Slowest relaxation of a stirred mixture of 4 species

N particles react by
2A ⇌ A + B, k = 2 forward, 2 back
2A ⇌ 2B, k = 1 forward, 1 back
A + C ⇌ A + D, k = 1 forward, 1 back
A + C ⇌ B + C, k = 1 forward, 1 back
A + C ⇌ B + D, k = 1 forward, 1 back
B + C ⇌ B + D, k = 2 forward, 2 back
2C ⇌ 2D, k = 1 forward, 1 back
at rates k·nn′/N, or k·n(n − 1)/N for like reactants. Bound the master equation's least nonzero decay rate Δ, over all compositions, as N → ∞.

All bounds are rounded outwards (lower ones down, upper ones up). The percentage width comes from the printed bounds.

Write dp/dt = −Hp/N. Detailed balance holds at A:B:C:D = 1:1:3:3, so H is similar to a sum of positive terms hᵢⱼ, one for each pair of particles. It conserves n(C) + n(D). Two particles: H = [[6,−2,−2], [−4,2,0], [−2,0,2]] on AA,AB,BB; H = [[3,−1,−1,−1], [−1,1,0,0], [−1,0,3,−2], [−1,0,−2,3]] on AC,AD,BC,BD; H = [[2,−2], [−2,2]] on CC,DD; and H = 0 on any other pair. So a pair term has norm 8.

Upper bounds. The fractions obey a′ = −4a² + 2ab − 2ac + 2b² + bc + bd, b′ = 4a² − 2ab + 2ac − 2b² − bc − bd, c′ = −2ac + ad − 2bc + 3bd − 2c² + 2d², d′ = 2ac − ad + 2bc − 3bd + 2c² − 2d². Near an equilibrium, linear observables are eigenfunctions up to an error of order 1/√N, so each nonzero eigenvalue x of the linearized dynamics is at least Δ. Among the species present, its matrix is minus the Jacobian. For absent species it is instead minus the rate matrix of one such particle in that background, which counts as lost when a reaction leaves two of them. A search for equilibria with low x gave these examples. By composition A:B:C:D,
1:1:0:0 has [[3,−3,0,0], [−3,3,0,0], [0,0,2,−2], [0,0,−2,2]], x²(x − 4)(x − 6) = 0, so Δ ≤ 4.
0:0:1:1 has [[1,−1,0,0], [−1,1,0,0], [0,0,2,−2], [0,0,−2,2]], x²(x − 2)(x − 4) = 0, so Δ ≤ 2.
1:1:18:18 has [[42,−42,1,−1], [−42,42,−1,1], [18,−18,76,−76], [−18,18,−76,76]]/38, x²(361x² − 2242x + 3174) = 0, so Δ ≤ (59 − √307)/19 ≤ 2.184.
1:1:3:3 has [[12,−12,1,−1], [−12,12,−1,1], [3,−3,16,−16], [−3,3,−16,16]]/8, x²(16x² − 112x + 189) = 0, so Δ ≤ (14 − √7)/4 ≤ 2.839.
1:1:6:6 has [[18,−18,1,−1], [−18,18,−1,1], [6,−6,28,−28], [−6,6,−28,28]]/14, x²(49x² − 322x + 498) = 0, so Δ ≤ (23 − √31)/7 ≤ 2.491.

Lower bounds. H² sums products of pair terms that coincide (≥ 0), share one particle (T) or are disjoint (R ≥ 0). If T + tR ≥ κH for n particles and some fixed t, averaging over the n-subsets of N particles gives T + tR(n − 3)/(N − 3) ≥ κH(N − 2)/(n − 2). For large N the left side is at most H², so Δ ≥ κ/(n − 2). For n = 3, κ is the least generalized eigenvalue away from the zero mode. On the classes of connected states on which H acts, leaving out repeated spectra:
AAA,AAB,ABB,BBB: H = [[18,−4,−2,0], [−12,10,−4,−6], [−6,−4,6,0], [0,−2,0,6]], T = [[240,−72,−16,24], [−216,104,−16,−48], [−48,−16,32,0], [24,−16,0,24]], κ³ − 23κ² + 142κ − 256 = 0, κ = 3.389
AAC,AAD,ABC,ABD,BBC,BBD: H = [[12,−2,−3,−1,−2,0], [−2,8,0,−2,0,−2], [−6,0,8,−3,−2,−2], [−2,−4,−3,6,0,0], [−2,0,−1,0,8,−4], [0,−2,−1,0,−4,8]], T = [[100,−28,−35,−1,−18,18], [−28,28,13,−11,12,−16], [−70,26,57,−21,−12,−16], [−2,−22,−21,27,8,4], [−18,12,−6,4,50,−40], [18,−16,−8,2,−40,50]], 513κ⁵ − 13166κ⁴ + 122589κ³ − 506137κ² + 896818κ − 513543 = 0, κ = 1.069
ACC,ACD,ADD,BCC,BCD,BDD: H = [[8,−1,−2,−2,−1,0], [−2,4,−2,0,−1,−2], [−2,−1,4,0,0,0], [−2,0,0,8,−2,−2], [−2,−1,0,−4,6,−4], [0,−1,0,−2,−2,8]], T = [[44,−5,−14,−20,−5,10], [−10,9,−4,10,−1,−12], [−14,−2,10,4,2,0], [−20,5,4,44,−11,−16], [−10,−1,4,−22,27,−24], [10,−6,0,−16,−12,42]], (κ − 5)(24κ⁴ − 332κ³ + 1446κ² − 2237κ + 1005) = 0, κ = 0.7641
CCC,CDD: H = [[6,−2], [−6,2]], T = [[24,−8], [−24,8]], κ = 4
So Δ ≥ 0.764.
For n = 4, t = 1, κ is the least generalized eigenvalue away from the zero mode. On the classes of connected states on which H acts:
AAAA,AAAB,AABB,ABBB,BBBB: H = [[36,−6,−2,0,0], [−24,24,−8,−6,0], [−12,−12,16,−6,−12], [0,−6,−4,12,0], [0,0,−2,0,12]], T + R = [[1176,−288,−40,48,24], [−1152,672,−192,−120,96], [−240,−288,320,−72,−240], [192,−120,−48,144,0], [24,24,−40,0,120]], 17κ⁴ − 1296κ³ + 33120κ² − 338176κ + 1188096 = 0, κ = 8.456
the 8 states connected to AAAC: κ = 5.041
the 9 states connected to AACC: κ = 3.351
the 8 states connected to ACCC: κ = 2.539
CCCC,CCDD,DDDD: H = [[12,−2,0], [−12,4,−12], [0,−2,12]], T + R = [[120,−24,24], [−144,48,−144], [24,−24,120]], (κ − 8)(κ − 12) = 0, κ = 8
CCCD,CDDD: H = [[6,−6], [−6,6]], T + R = [[48,−48], [−48,48]], κ = 8
So Δ ≥ 1.26.

Lower bounds on Δ as n grows. Knabe's version uses only the n-particle gap ε and the pair term's norm, and the other columns are κ/(n − 2):
n | largest matrix | gap ε of H ≥ | Knabe (ε − 8)/(n − 2) | t = 0 | t = 1 | t = 100 | seconds
3 | 6 | 3.057 | none | 0.764 | 0.764 | 0.764 | 0.05
4 | 9 | 5.159 | none | 1.18 | 1.26 | 1.65 | 0.07
5 | 12 | 7.19 | none | 1.37 | 1.48 | 1.74 | 0.08
7 | 20 | 11.21 | 0.642 | 1.56 | 1.67 | 1.83 | 0.1
10 | 36 | 17.22 | 1.1525 | 1.69 | 1.79 | 1.88 | 0.2
15 | 72 | 27.23 | 1.47 | 1.79 | 1.86 | 1.928 | 0.4
25 | 182 | 47.24 | 1.70 | 1.87 | 1.925 | 1.957 | 2

So 1.957 ≤ Δ ≤ 2, a width of 2.2% of the upper bound. A worst state (uncertified) at n = 25, t = 100 has mean composition 2:2:48:48%, against 0:0:50:50% for the best equilibrium above.